Certifying the spin gap of a 10-site piece of the triangular lattice in the extended Hubbard model

The sites, with one orbital each, lie on a triangular grid:

 1   2   3   4
   5   6   7   8   9
                10

The 16 nearest-neighbour bonds are 1–2–3–4, 5–6–7–8–9–10, 1–5, 2–5, 2–6, 3–6, 3–7, 4–7, 4–8 and 8–10. The Hamiltonian is H = −t Σ hᵢⱼ + U Σ nᵢ↑nᵢ↓ + V Σ (nᵢ − 1)(nⱼ − 1), where hᵢⱼ = Σσ (c†ᵢσ cⱼσ + h.c.) hops along a bond. Here t = −1, U = 2 and V = 1 on the bonds, so energies are in units of |t|.

For eight electrons in this finite lattice model, E(S) is the lowest energy with total spin S. Which spin lies lowest, and by how much?

Bounds are rounded outwards (lower ones down, upper ones up). Gaps and ratios come from the rounded numbers.

The one-electron levels are −2.037, −1.870, −1.311, −1 (twice), −0.347, 0.137, 1.472, 2.435 and 3.521, so eight free electrons leave an open shell, with two in the two orbitals at −1. That level is spanned by |1⟩ − |4⟩ − |5⟩ + |7⟩ and |9⟩ − |10⟩, which share no site. The table has the first four of the five possible spins.

S | multiplets | free electrons | E(S) ≤ (Lanczos vector)
0 | 13,860 | −12.44 | −11.1918
1 | 20,790 | −12.44 | −11.1824
2 | 8,250 | −11.47 | −10.3183
3 | 1,155 | −9.47 | −8.8214

The trial states suggest Δ = E(1) − E(0) ≈ 0.0094, but a positive lower bound on Δ needs a lower bound on E(1) above −11.1918. We minimize ⟨H⟩ over moments for which ⟨A†B⟩ is a positive semidefinite matrix, and verify the dual solution in interval arithmetic. The sector enters as ⟨A†Z⟩ = 0 for Z = Σnᵢ − 8 and the total Sᶻ − S and S⁺, which annihilate a multiplet's top state. Moments are averaged over the symmetry (9↔10). Rung 0 draws A and B from 1, cᵢσ, nᵢ, nᵢ↑nᵢ↓, cᵢ↑cᵢ↓ and the spins Sᵢ, and each later rung adds a family, all together with adjoints, spin-rotated images and i ↔ j.

rung | added | moments | seconds | E(0) ≥ | E(1) ≥ | Δ ≥ | Δ ≤
0 | – | 276 and 505 | 0.2 | −13.4381 | −13.4324 | −2.2406 | 2.2557
1 | nᵢ↓cᵢ↑ on the 10 sites | 386 and 725 | 0.4 | −13.2709 | −13.1667 | −1.9749 | 2.0885
2 | c†ᵢσ cⱼσ′ and cᵢσ cⱼσ′ on the 16 bonds | 1213 and 2947 | 11 | −11.7028 | −11.5893 | −0.3975 | 0.5204
3 | Sᶻᵢcⱼ↑ + S⁻ᵢcⱼ↓ on the 16 bonds | 1860 and 4280 | 25 | −11.6492 | −11.5568 | −0.3650 | 0.4668

No rung proves Δ > 0: the last leaves 0.3744 between the bounds on E(1), which is 40 times the expected gap. The differences of each rung's two lower bounds, 0.1042, 0.1135 and 0.0924 from rung 1 on, are only estimates. At rung 1, a rotation-invariant mixture with only ⟨S²⟩ ≥ 2 has 386 moments and gives E(1) ≥ −13.2709, a loss of 0.1042. Keeping Sᶻ = 1 but dropping the condition on S⁺ gives −13.1667, with no loss at these digits.

Some uncertified moments at rung 3, beside the symmetry-averaged trial states', are:

moment | S = 0, optimum | S = 0, trial | S = 1, optimum | S = 1, trial
⟨Sᶻ₁⟩ | 0.000 | 0.000 | 0.110 | 0.123
⟨Sᶻ₂⟩ | 0.000 | 0.000 | 0.024 | −0.006
⟨Sᶻ₃⟩ | 0.000 | 0.000 | −0.00005 | −0.015
⟨Sᶻ₄⟩ | 0.000 | 0.000 | 0.110 | 0.135
⟨Sᶻ₅⟩ | 0.000 | 0.000 | 0.141 | 0.163
⟨Sᶻ₆⟩ | 0.000 | 0.000 | −0.014 | −0.039
⟨Sᶻ₇⟩ | 0.000 | 0.000 | 0.108 | 0.140
⟨Sᶻ₈⟩ | 0.000 | 0.000 | 0.009 | −0.014
⟨h₁₂⟩ | −0.996 | −1.002 | −0.962 | −1.003
⟨h₁₅⟩ | −0.714 | −0.736 | −0.746 | −0.739
⟨h₂₃⟩ | −1.253 | −1.333 | −1.236 | −1.335
⟨h₂₅⟩ | −0.428 | −0.396 | −0.420 | −0.391
⟨h₂₆⟩ | −0.436 | −0.434 | −0.444 | −0.435
⟨h₃₄⟩ | −0.898 | −0.795 | −0.877 | −0.795
⟨h₃₆⟩ | −0.490 | −0.489 | −0.500 | −0.491
⟨h₃₇⟩ | −0.224 | −0.179 | −0.237 | −0.177
electrons per orbital at −1.870 | 1.976 | 1.932 | 1.968 | 1.931
electrons per orbital at −1.311 | 1.890 | 1.940 | 1.839 | 1.944
electrons per orbital at −1.000 | 1.000 | 1.001 | 1.013 | 1.001
electrons per orbital at −0.347 | 0.051 | 0.076 | 0.083 | 0.075

For other values of V the first rungs give these lower bounds on Δ.

V | E(0) ≤ | E(1) ≤ | difference | rung 1 | rung 2
0 | −10.089 | −10.053 | 0.036 | −0.553 | −0.347
0.25 | −10.298 | −10.269 | 0.029 | −0.822 | −0.340
0.5 | −10.548 | −10.526 | 0.022 | −1.136 | −0.346
2 | −13.467 | −13.467 | 0.000 | −4.240 | −1.160